Two electrons on a sphere, between two solvable couplings

Two electrons on the surface of a sphere in ℝ³ have H = −½(∇₁² + ∇₂²) + V, with V = 0.5/r along the chord r, for unit radius. For a radius of 0.5 bohr the energy is E/0.25 hartree. E is the lowest level of symmetry ¹S, whose states are functions of r alone.

Bounds are rounded outwards (lower ones down, upper ones up), and λ's fraction of the way between the solvable couplings is rounded down; a tiny safety margin can shift even round values. Relative errors come from the printed numbers.

Write the state as f(r) times the free state with orbital momenta 0 and 0. On f, H = K + V, and means ⟨…⟩ have the weight r on [0, 2]. Here Krᵏ = ¼k(k + 2) rᵏ − k² rᵏ⁻². With V = λ/r and ε = E, f = Σcₖrᵏ needs k²cₖ = λcₖ₋₁ + [¼(k − 2)k − ε]cₖ₋₂, with c₀ = 1.

At λ = 0, f = 1 has ε = 0.

To end at degree 1 the series needs ε = 3/4, and then c₁ = λ and c₂ = −3/16 + (1/4)λ². The largest zero of c₂, λ² = 3/4, λ ≈ 0.866025, gives the nodeless ground state f ≈ 1 + 0.8660r.

ε(λ) is concave, being a minimum of linear functions, and λ = 0.5 lies at least 0.57735 of the way from 0 to 0.866025, so ε ≥ 0.57735 × 3/4 ≥ 0.433. The two exact states, used as trial states, give the tangents 0.5 × 1.0000 ≤ 0.501 and 3/4 − 0.366025 × 0.77599 ≤ 0.466, whose slopes are their means of 1/r.

At λ = 0.5 itself, take ε = 0.25, the best from a scan, and stop at degree 1, working with exact coefficients and rounding only for display:
f ≈ 1 + 0.5r
(K + V − 0.25)f ≈ 0.2500r.
Both are positive, so Barta gives ε ≥ 0.25.

⟨Krᵏ⟩ = 0 and ⟨r⟩ = 4/3 give ⟨r²⟩ = 2. So Barta's unrounded f has ⟨f²⟩ ≈ 2.8333, mean 0.25 + 0.205882 and variance 0.001730. The second level is 2 at λ = 0, and it rises with λ, so Temple subtracts 0.001730/(2 − 0.455882).

Against the estimate ε ≈ 0.45515019 from 14 powers:
method | ε | relative error
chord | ≥ 0.433 | 4.9%
series of degree 1 | ≥ 0.25 | 45%
Temple | ≥ 0.45476 | 0.086%
better tangent | ≤ 0.466 | 2.4%
mean of Barta's f | ≤ 0.45589 | 0.16%
Hence 0.45476 ≤ E ≤ 0.45589.